Certified correlations of a spin-(1, 3/2, ½, ½) Heisenberg branched chain with four sites and one pendant spin per cell

Each cell n ∈ ℤ has spins aₙ, bₙ, cₙ and dₙ of lengths 1, 3/2, ½ and ½ (ħ = 1), and

H = Σₙ [aₙ·bₙ + aₙ·aₙ₊₁ + bₙ·cₙ + cₙ·dₙ].

Bound the mean of O = aₙ·bₙ, averaged over n, in every ground state, and then other correlations.

Bounds, including those on probabilities, are rounded outwards (lower ones down, upper ones up). Widths and probabilities come from the printed bounds.

The spectrum of O runs from −2.5 to 1.5. A matrix-product state of bond dimension χ = 48 has energy at most U = −4.5665 per cell. A ground state of H is a trial state for H + tΣₙO, so if that operator's energy is at least L(t), then t⟨O⟩ ≥ L(t) − U.

For t = 2, that operator is the sum of the translates of

K = 3 a₁·b₁ + a₁·a₂ + b₁·c₁ + c₁·d₁.

The lowest sectors of K begin at −9.067 for total spin ½, −9.467 for 3/2 and −7.459 for 5/2. So ⟨O⟩ ≥ (−9.467 + 4.5665)/2 ≥ −2.451.

For t = −0.5, take

K = 0.5 a₁·b₁ + a₁·a₂ + b₁·c₁ + c₁·d₁.

The lowest sectors of K begin at −3.538 for total spin ½, −3.9911 for 3/2 and −2.412 for 5/2. So ⟨O⟩ ≤ (−3.992 + 4.5665)/(−0.5) ≤ −1.149.

Averaged over translations, any state's density matrix on the consecutive sites a₁, b₁, c₁, d₁, a₂, b₂, c₂, d₂ (written a₁…d₂) has equal marginals on its first and last four spins. Minimizing the energy over all such matrices, at round values of t picked with hindsight from the optimization below, gives:

t | L(t) | ⟨O⟩
−1 | −3.501 | ≤ −1.065
−0.5 | −3.979 | ≤ −1.175
−0.2 | −4.5084 | ≤ −0.290
1 | −7.064 | ≥ −2.498
2 | −9.399 | ≥ −2.417
5 | −16.706 | ≥ −2.428

With t optimized for each side, and shown rounded, the interval closes as follows. Each row rests on separate certificates, which are not printed. Widths are fractions of the operator's spectral range.

best cluster tried of each length, by L(0) | L(0) | best t (lower, upper) | ⟨O⟩ | width | time
a₁…a₂ | −4.928 | 3.18, −0.699 | −2.438 to −1.238 | 30% | 0.6 s
a₁…b₂ | −4.927 | 3.11, −0.697 | −2.434 to −1.238 | 30% | 0.3 s
a₁…c₂ | −4.899 | 2.59, −0.682 | −2.412 to −1.247 | 29% | 0.3 s
a₁…d₂ | −4.899 | 2.59, −0.682 | −2.412 to −1.247 | 29% | 0.7 s

Without any U, a₁…d₂ allows −2.5 to 1.5; with U = −3.49999 (χ = 1), −2.5 to 0.001; with U = −4.288 (χ = 2), −2.481 to −0.873; with U = −4.521 (χ = 4), −2.429 to −1.182.

The same method bounds other means. The last two columns, from the density matrix that gives L(0) and from the trial state, are uncertified.

operator | spectral range | proved on a₁…d₂ | width | at L(0) | trial state
aₙ·bₙ | 4 | −2.412 to −1.247 | 29% | −2.003 | −2.085
aₙ·aₙ₊₁ | 3 | −1.826 to −0.711 | 37% | −1.421 | −1.013
bₙ·cₙ | 2 | −1.25 to −0.359 | 45% | −1.057 | −1.048
cₙ·dₙ | 1 | −0.717 to 0.087 | 80% | −0.417 | −0.421
(aₙ·bₙ)² | 5.25 | 2.985 to 5.947 | 56% | 4.668 | 4.923
dₙ·aₙ₊₁ | 1.5 | −0.355 to 0.5 | 57% | 0.382 | 0.366
aₙ·cₙ | 1.5 | 0.082 to 0.5 | 28% | 0.409 | 0.428
bₙ·dₙ | 2 | −0.467 to 0.75 | 61% | 0.690 | 0.690
cₙ·aₙ₊₁ | 1.5 | −0.683 to 0.037 | 48% | −0.342 | −0.304

These averages over n have consequences. The spins bₙ and cₙ add up to 1 with mean probability 55.4 to 100.0%. The signs of ⟨cₙ·dₙ⟩, ⟨dₙ·aₙ₊₁⟩, ⟨bₙ·dₙ⟩ and ⟨cₙ·aₙ₊₁⟩ stay open.